Ising trigonal bipyramid of five spins with a staggered mode

With Pauli matrices X, Y, Z, and no cut-off on the quanta, whose energy is the unit,
H = h + a†a + gV(a + a†), g = 0.3,
h = 0.25(X₁ + X₂ + X₃ + X₄ + X₅) + Z₁Z₂ + Z₁Z₃ + Z₁Z₄ + Z₁Z₅ + Z₂Z₃ + Z₂Z₄ + Z₂Z₅ + Z₃Z₄ + Z₃Z₅,
V = X₁ − X₂ − X₃ − X₄ − X₅.
Enclose the lowest energy E.

Bounds are rounded outwards (lower ones down, upper ones up). Gaps come from the printed numbers.

h has the lowest level −3.518. With |A|² = A†A, dropping |a + gV|² leaves h − 0.09V² ≥ −4.553, where
V² = 5 − 2(X₁X₂ + X₁X₃ + X₁X₄ + X₁X₅ − X₂X₃ − X₂X₄ − X₂X₅ − X₃X₄ − X₃X₅ − X₄X₅).
The bound ignores the commutators
C = [h, V] = 2i(Y₁Z₂ − Z₁Y₂ + Y₁Z₃ − Z₁Y₃ + Y₁Z₄ − Z₁Y₄ + Y₁Z₅ − Z₁Y₅ − Y₂Z₃ − Z₂Y₃ − Y₂Z₄ − Z₂Y₄ − Y₂Z₅ − Z₂Y₅ − Y₃Z₄ − Z₃Y₄ − Y₃Z₅ − Z₃Y₅),
D = [V, C] = −8(Y₁Y₂ + Z₁Z₂ + Y₁Y₃ + Z₁Z₃ + Y₁Y₄ + Z₁Z₄ + Y₁Y₅ + Z₁Z₅ − Y₂Y₃ + Z₂Z₃ − Y₂Y₄ + Z₂Z₄ − Y₂Y₅ + Z₂Z₅ − Y₃Y₄ + Z₃Z₄ − Y₃Y₅ + Z₃Z₅),
C†C = 72 − 8(X₁X₂ + X₁X₃ + X₁X₄ + X₁X₅ − X₂X₃ − X₂X₄ − X₂X₅ − X₃X₄ − X₃X₅) − 24(Y₁Y₂ − Z₁Z₂ + Y₁Y₃ − Z₁Z₃ − Y₂Y₃ − Z₂Z₃ − Y₄Y₅ − Z₄Z₅) − 16(Y₁Y₄ − Z₁Z₄ + Y₁Y₅ − Z₁Z₅ − Y₂Y₄ − Z₂Z₄ − Y₂Y₅ − Z₂Z₅ − Y₃Y₄ − Z₃Z₄ − Y₃Y₅ − Z₃Z₅) − 16(Y₁Y₂Z₃Z₄ + Y₁Z₂Y₃Z₄ + Y₁Z₂Z₃Y₄ − Z₁Y₂Y₃Z₄ − Z₁Y₂Z₃Y₄ − Z₁Z₂Y₃Y₄ + Y₁Y₂Z₃Z₅ + Y₁Z₂Y₃Z₅ + Y₁Z₂Z₃Y₅ − Z₁Y₂Y₃Z₅ − Z₁Y₂Z₃Y₅ − Z₁Z₂Y₃Y₅ + Y₁Y₂Z₄Z₅ − Z₁Z₂Y₄Y₅ + Y₁Y₃Z₄Z₅ − Z₁Z₃Y₄Y₅ − Y₂Y₃Z₄Z₅ − Z₂Z₃Y₄Y₅) − 8(Y₁Z₂Y₄Z₅ + Y₁Z₂Z₄Y₅ − Z₁Y₂Y₄Z₅ − Z₁Y₂Z₄Y₅ + Y₁Z₃Y₄Z₅ + Y₁Z₃Z₄Y₅ − Z₁Y₃Y₄Z₅ − Z₁Y₃Z₄Y₅ − Y₂Z₃Y₄Z₅ − Y₂Z₃Z₄Y₅ − Z₂Y₃Y₄Z₅ − Z₂Y₃Z₄Y₅).

Eigenstates have ⟨[H, Va]⟩ = ⟨(C − V)a − gV²⟩ = 0. Adding cg times this and its adjoint turns the square into |a + g(1 − c)V − gcC|², and leaves h − g²[(1 + c²)V² − c(1 − c)D + c²C†C]. Its lowest level, a lower bound on E for any c, is at least −4.451 at c = 0.03, −4.400 at 0.05, −4.333 at 0.1, −4.359 at 0.15 and −4.494 at 0.2 (near the best of eleven values tried, 20 ms in all). For c = 0.1 the operator is
h − 0.0909V² + 0.0081D − 0.0009C†C.

The adiabatic bound works with the coordinate q = (a + a†)/2 instead. The zero-point energy of an oscillator of frequency κ gives a†a ≥ (1 − κ²)q² − (1 − κ)/2, and what is left can be minimized at each q. The lowest level of h + 0.6qV is concave in q, so it lies above its chords, and its slope is at most 3 in size. At q = −1.75, −1.5, …, 1.75 it is at least −7.043, −6.385, −5.747, −5.14, −4.577, −4.084, −3.746, −3.519, −3.441, −3.559, −3.822, −4.193, −4.658, −5.195, −5.784. With κ = 0.15 the worst piece is −2.557 + 2.552q + 0.9775q² − 0.425, at q ≈ −1.305, so E ≥ −4.648. A finer and wider grid gives −4.646 at κ = 0.15, and a coherent state at q = −1.25 gives E ≤ −4.184.

Ritz gives −3.759 with 1 quantum, −3.978 with 2, −4.187 with 4 and −4.24193 with 8. From below, E ≥ x if every 32×32 pivot Fₙ = h + n − x − (n + 1)g²VFₙ₊₁⁻¹V is positive, where a completed square shows Fₙ ≥ n/2 for large n. With that and Ritz at 22 quanta, E is in [−4.2423980, −4.2423979] (80 ms). Relative to the shift from h's level (≈ 0.724) the gaps are 43% (square), 13% (commutator) and 56% (adiabatic).

uncertified means | h | V² | D | C†C
lowest level at c = 0 | −2.94 | 17.86 | 43.51 | 103.38
at c = 0.1 | −2.85 | 18.62 | 38.58 | 110.71
Ritz state, with ⟨a†a⟩ ≈ 1.4 | −2.70 | 19.35 | 36.53 | 123.84

As g varies, with the lower bounds on the left:
g | square | commutator (c) | adiabatic (κ) | E | coherent state
0.075 | −3.549 | −3.540 (0.15) | −3.623 (0.88) | [−3.535, −3.534] | −3.525
0.15 | −3.644 | −3.607 (0.15) | −3.770 (0.7) | [−3.587, −3.586] | −3.556
0.225 | −3.915 | −3.783 (0.15) | −4.036 (0.35) | [−3.721, −3.720] | −3.643
0.3 | −4.553 | −4.333 (0.1) | −4.646 (0.15) | [−4.243, −4.242] | −4.184
0.45 | −6.837 | −6.618 (0.05) | −7.009 (0.05) | [−6.541, −6.540] | −6.520
0.6 | −10.450 | −10.260 (0.05) | −10.715 (0.05) | [−10.226, −10.225] | −10.214